Slowest relaxation of exchange of quanta between equally spaced levels

N particles react by
A + C ⇌ 2B, k = 3 forward, 6 back
A + D ⇌ B + C, k = 3 forward, 3 back
A + E ⇌ B + D, k = 1 forward, 1 back
A + E ⇌ 2C, k = 4 forward, 2 back
B + D ⇌ 2C, k = 6 forward, 3 back
B + E ⇌ C + D, k = 4 forward, 2 back
C + E ⇌ 2D, k = 1 forward, 1 back
at rates k·nn′/N, or k·n(n − 1)/N for like reactants. Bound the master equation's least nonzero decay rate Δ, over all compositions, as N → ∞.

All bounds are rounded outwards (lower ones down, upper ones up).

Write dp/dt = −Hp/N. Detailed balance holds at A:B:C:D:E = 1:1:2:2:2, so H is similar to a sum of positive terms hᵢⱼ, one for each pair of particles. It conserves n(B) + 2n(C) + 3n(D) + 4n(E). Two particles: H = [[3,−12], [−3,12]] on AC,BB; H = [[3,−3], [−3,3]] on AD,BC; H = [[5,−1,−4], [−1,7,−6], [−4,−6,10]] on AE,BD,CC; H = [[4,−2], [−4,2]] on BE,CD; H = [[1,−2], [−1,2]] on CE,DD; and H = 0 on any other pair. So a pair term has norm at most 15.359.

Upper bounds. The fractions obey a′ = −3ac − 3ad − 5ae + 6b² + 3bc + bd + 2c², b′ = 6ac + 3ad + ae − 12b² − 3bc − 7bd − 4be + 3c² + 2cd, c′ = −3ac + 3ad + 8ae + 6b² − 3bc + 12bd + 4be − 10c² − 2cd − ce + d², d′ = −3ad + ae + 3bc − 7bd + 4be + 3c² − 2cd + 2ce − 2d², e′ = −5ae + bd − 4be + 2c² + 2cd − ce + d². Near an equilibrium, linear observables are eigenfunctions up to an error of order 1/√N, so each nonzero eigenvalue x of the linearized dynamics is at least Δ. Among the species present, its matrix is minus the Jacobian. For absent species it is instead minus the rate matrix of one such particle in that background, which counts as lost when a reaction leaves two of them. A search for equilibria with low x gave these examples. By composition A:B:C:D:E,
1:0:0:0:0 has [[0,0,0,0,0], [0,0,0,0,0], [0,0,3,0,0], [0,0,0,3,0], [0,0,0,0,5]], x²(x − 3)²(x − 5) = 0, so Δ ≤ 3.
0:0:0:0:1 has [[5,0,0,0,0], [0,4,0,0,0], [0,0,1,0,0], [0,0,0,0,0], [0,0,0,0,0]], x²(x − 1)(x − 4)(x − 5) = 0, so Δ ≤ 1.
1:4:32:128:512 has [[3040,−272,−137,−1,5], [−1088,3136,−442,−39,15], [−4384,−3536,1423,−243,8], [−128,−1248,−972,607,−81], [2560,1920,128,−324,53]]/677, so Δ ≤ 1.579.
1:1:2:2:2 has [[22,−20,−8,2,5], [−20,52,−19,0,3], [−16,−38,52,−15,−10], [4,0,−15,22,−9], [10,6,−10,−9,11]]/8, x²(512x³ − 10176x² + 61280x − 110667) = 0, so Δ ≤ 3.383.
1:2:8:16:32 has [[232,−64,−35,1,5], [−128,312,−80,−5,7], [−280,−320,233,−43,−8], [16,−40,−86,97,−25], [160,112,−32,−50,21]]/59, x²(205379x³ − 3115495x² + 14293517x − 18568497) = 0, so Δ ≤ 2.205.

Lower bounds. H² sums products of pair terms that coincide (≥ 0), share one particle (T) or are disjoint (R ≥ 0). If T + tR ≥ κH for n particles and some fixed t, averaging over the n-subsets of N particles gives T + tR(n − 3)/(N − 3) ≥ κH(N − 2)/(n − 2). For large N the left side is at most H², so Δ ≥ κ/(n − 2). For n = 3, κ is the least generalized eigenvalue away from the zero mode. On the classes of connected states on which H acts:
AAC,ABB: H = [[6,−12], [−6,12]], T = [[18,−36], [−18,36]], κ = 3
AAD,ABC,BBB: H = [[6,−3,0], [−6,6,−36], [0,−3,36]], T = [[18,−18,108], [−36,99,−972], [18,−81,864]], κ² − 27κ + 63 = 0, κ = (27 − 3√53)/2
AAE,ABD,ACC,BBC: H = [[10,−1,−4,0], [−2,10,−6,−6], [−8,−6,16,−12], [0,−3,−6,18]], T = [[50,−8,−44,54], [−16,52,−14,−60], [−88,−14,154,−192], [54,−30,−96,198]], 22κ³ − 463κ² + 2592κ − 4162 = 0, κ = 2.905
ABE,ACD,BBD,BCC: H = [[9,−2,−2,−4], [−4,8,−12,−6], [−1,−3,26,−6], [−4,−3,−12,16]], T = [[41,−4,−22,−22], [−8,51,−148,−20], [−11,−37,434,−132], [−22,−10,−264,174]], 319κ³ − 9067κ² + 70645κ − 160931 = 0, κ = 4.248
ACE,ADD,BBE,BCD,CCC: H = [[9,−2,−12,−1,−12], [−1,8,0,−3,0], [−3,0,20,−2,0], [−1,−6,−8,12,−18], [−4,0,0,−6,30]], T = [[78,−22,−160,69,−288], [−11,42,36,−41,66], [−40,18,224,−49,72], [69,−82,−196,171,−450], [−96,44,96,−150,600]], 535κ⁴ − 21480κ³ + 262282κ² − 1155790κ + 1529160 = 0, κ = 2.346
ADE,BCE,BDD,CCD: H = [[8,−3,−2,−4], [−3,8,−2,−4], [−1,−1,16,−6], [−4,−4,−12,14]], T = [[31,−12,−18,−10], [−12,46,12,−40], [−9,6,154,−74], [−10,−40,−148,124]], 209κ³ − 4210κ² + 25502κ − 47584 = 0, κ = 3.800
AEE,BDE,CCE,CDD: H = [[10,−1,−4,0], [−2,11,−6,−4], [−8,−6,12,−2], [0,−4,−2,6]], T = [[50,−9,−28,12], [−18,65,−24,−32], [−56,−24,58,−6], [24,−32,−6,26]], 61κ³ − 828κ² + 3231κ − 3024 = 0, κ = 1.366
BEE,CDE,DDD: H = [[8,−2,0], [−8,3,−6], [0,−1,6]], T = [[32,−10,12], [−40,16,−36], [8,−6,24]], κ² − 8κ + 14 = 0, κ = 4 − √2
CEE,DDE: H = [[2,−2], [−2,2]], T = [[2,−2], [−2,2]], κ = 1
So Δ ≥ 1.

Lower bounds on Δ as n grows. Knabe's version uses only the n-particle gap ε and the pair term's norm, and the other columns are κ/(n − 2):
n | largest matrix | gap ε of H ≥ | Knabe (ε − 15.359)/(n − 2) | t = 0 | t = 1 | t = 100 | seconds
3 | 5 | 4 | none | 1 | 1 | 1 | 0.08
4 | 8 | 5 | none | 1 | 1 | 1 | 0.1
5 | 12 | 6 | none | 1 | 1 | 1 | 0.1
7 | 24 | 8 | none | 1 | 1 | 1 | 0.3
10 | 55 | 11 | none | 1 | 1 | 1 | 1
15 | 150 | 15.99 | 0.0485 | 0.999999 | 0.999999 | 0.999999 | 2

So Δ = 1 exactly. A worst state (uncertified) at n = 15, t = 100 has mean composition ≈0:≈0:6:2:92%, against 0:0:0:0:100% for the best equilibrium above.